The vorticity at which a superconducting ring nucleates in a non-uniform field

The linearized Ginzburg–Landau operator H = (−i∇ − A)² acts on the continuum ring 2/3 < r < 1, with ψ = 0 at r = 2/3 and ∂ψ/∂r = −½ψ at r = 1. The field is B = −2 + 4r², in the hole too, plus a line of 0.5 flux quanta at the centre, so A_φ = 0.5/r − r + r³. Which angular factor e^(imφ) has the lowest level E, and what is E?

Bounds are rounded outwards (lower ones down, upper ones up). Gaps come from the printed numbers.

The enclosed flux is Φ = 0.5 − r² + r⁴ quanta, and sector m has the potential (m − Φ)²/r². Since 0.25 ≤ Φ ≤ 0.5, any m < 0 or m > 1 has a higher potential everywhere than the nearer of those two, and can't be lowest. Put r = 2/3 + (1/3)x and call the radial function f(x). For f > 0 obeying the boundary conditions, a sector's lowest level lies within the range of Hf/f (Barta). When its numerator and denominator are expanded in x^j(1 − x)^(n − j), with n the larger degree, Hf/f is a weighted mean of the ratios of their coefficients. Numerical solutions suggest separating the sectors at 22.3.

m = 0: Hf = [−(104976 + 104976x + 26244x²)f″ − (52488 + 26244x)f′ + (1681 − 656x + 2524x² + 832x³ + 808x⁴ + 928x⁵ + 376x⁶ + 64x⁷ + 4x⁸)f]/(11664 + 11664x + 2916x²), with f′(1) = −(1/6)f(1).
  f = x(104 − 26x − 33x² + 7x³ + 2x⁴), f′ = 104 − 52x − 99x² + 28x³ + 10x⁴,
  Hf/f = (26418824 + 19781022x − 6468141x² − 7608929x³ − 1334322x⁴ + 64404x⁵ − 816x⁶ − 26424x⁷ − 5544x⁸ + 2272x⁹ + 1068x¹⁰ + 156x¹¹ + 8x¹²)/(1213056 + 909792x − 384912x² − 379080x³ + 8748x⁴ + 43740x⁵ + 5832x⁶).
The ratios are 26418824/1213056 ≈ 21.78, 336806910/15466464 ≈ 21.78, 1954765485/89684496 ≈ 21.80, 6827807151/312682680 ≈ 21.84, 15980305482/729854388 ≈ 21.90, 26390737332/1201249116 ≈ 21.97, 31515454890/1429070364 ≈ 22.05, 27400443318/1237745772 ≈ 22.14, 17196722172/774329220 ≈ 22.21, 7587914598/341093268 ≈ 22.25, 2230300413/100383300 ≈ 22.22, 391081527/17714700 ≈ 22.08, 30823578/1417176 ≈ 21.75, all below 22.3.

m = 1: Hf = [−(104976 + 104976x + 26244x²)f″ − (52488 + 26244x)f′ + (14641 + 1936x − 7196x² − 4352x³ + 160x⁴ + 928x⁵ + 376x⁶ + 64x⁷ + 4x⁸)f]/(11664 + 11664x + 2916x²).
  f = x(92 − 23x − 29x² + 7x³ + x⁴), f′ = 92 − 46x − 87x² + 28x³ + 5x⁴,
  Hf/f = (24441692 + 16270113x − 6668633x² − 5489821x³ − 304407x⁴ + 159468x⁵ − 29052x⁶ − 32904x⁷ − 5352x⁸ + 1612x⁹ + 708x¹⁰ + 92x¹¹ + 4x¹²)/(1073088 + 804816x − 338256x² − 323676x³ + 8748x⁴ + 32076x⁵ + 2916x⁶).
The ratios are 24441692/1073088 ≈ 22.777, 309570417/13681872 ≈ 22.626, 1785454282/79338528 ≈ 22.504, 6199852304/276638004 ≈ 22.411, 14433404904/645847344 ≈ 22.348, 23726812050/1063333980 ≈ 22.314, 28231921548/1265608152 ≈ 22.307, 24488494128/1096867980 ≈ 22.326, 15359311692/686729664 ≈ 22.366, 6787964673/302765364 ≈ 22.420, 2004319890/89177112 ≈ 22.476, 354503952/15746400 ≈ 22.513, 28343520/1259712 ≈ 22.500, all above 22.3.

So the ground state has m = 0. Polynomials fitted to flatten Hf/f about the numerical energies, checked exactly, for it and for m = 1, which lies about 0.367 higher:
degree | E ≥ | E ≤ | m = 1 level ≥ | ≤ | E's gap/splitting | seconds
3 | 15 | 29 | 16 | 29 | 38 | 0.007
4 | 21.78 | 22.60 | 22.1 | 23.2 | 2.2 | 0.02
6 | 22.0534 | 22.0587 | 22.4196 | 22.4273 | 0.014 | 0.02
8 | 22.0561323 | 22.0561390 | 22.423478 | 22.423495 | 1.8e-5 | 0.03
11 | 22.0561356580 | 22.0561356614 | 22.4234862833 | 22.4234862921 | 9.3e-9 | 0.05

The candidate sectors' lowest levels are about 22.056 (m = 0) and 22.423 (m = 1).

The lowest sector as B is scaled, with the flux line fixed:
factor | m | lower | upper
0.3 | 0 | 22.1544 | 22.1545
0.55 | 0 | 22.1156 | 22.1157
0.85 | 0 | 22.0744 | 22.0745
1 | 0 | 22.0561 | 22.0562
1.1 | 0 | 22.0447 | 22.0448
So E is lower at factor 0.55 than at 0.3, although the field is stronger.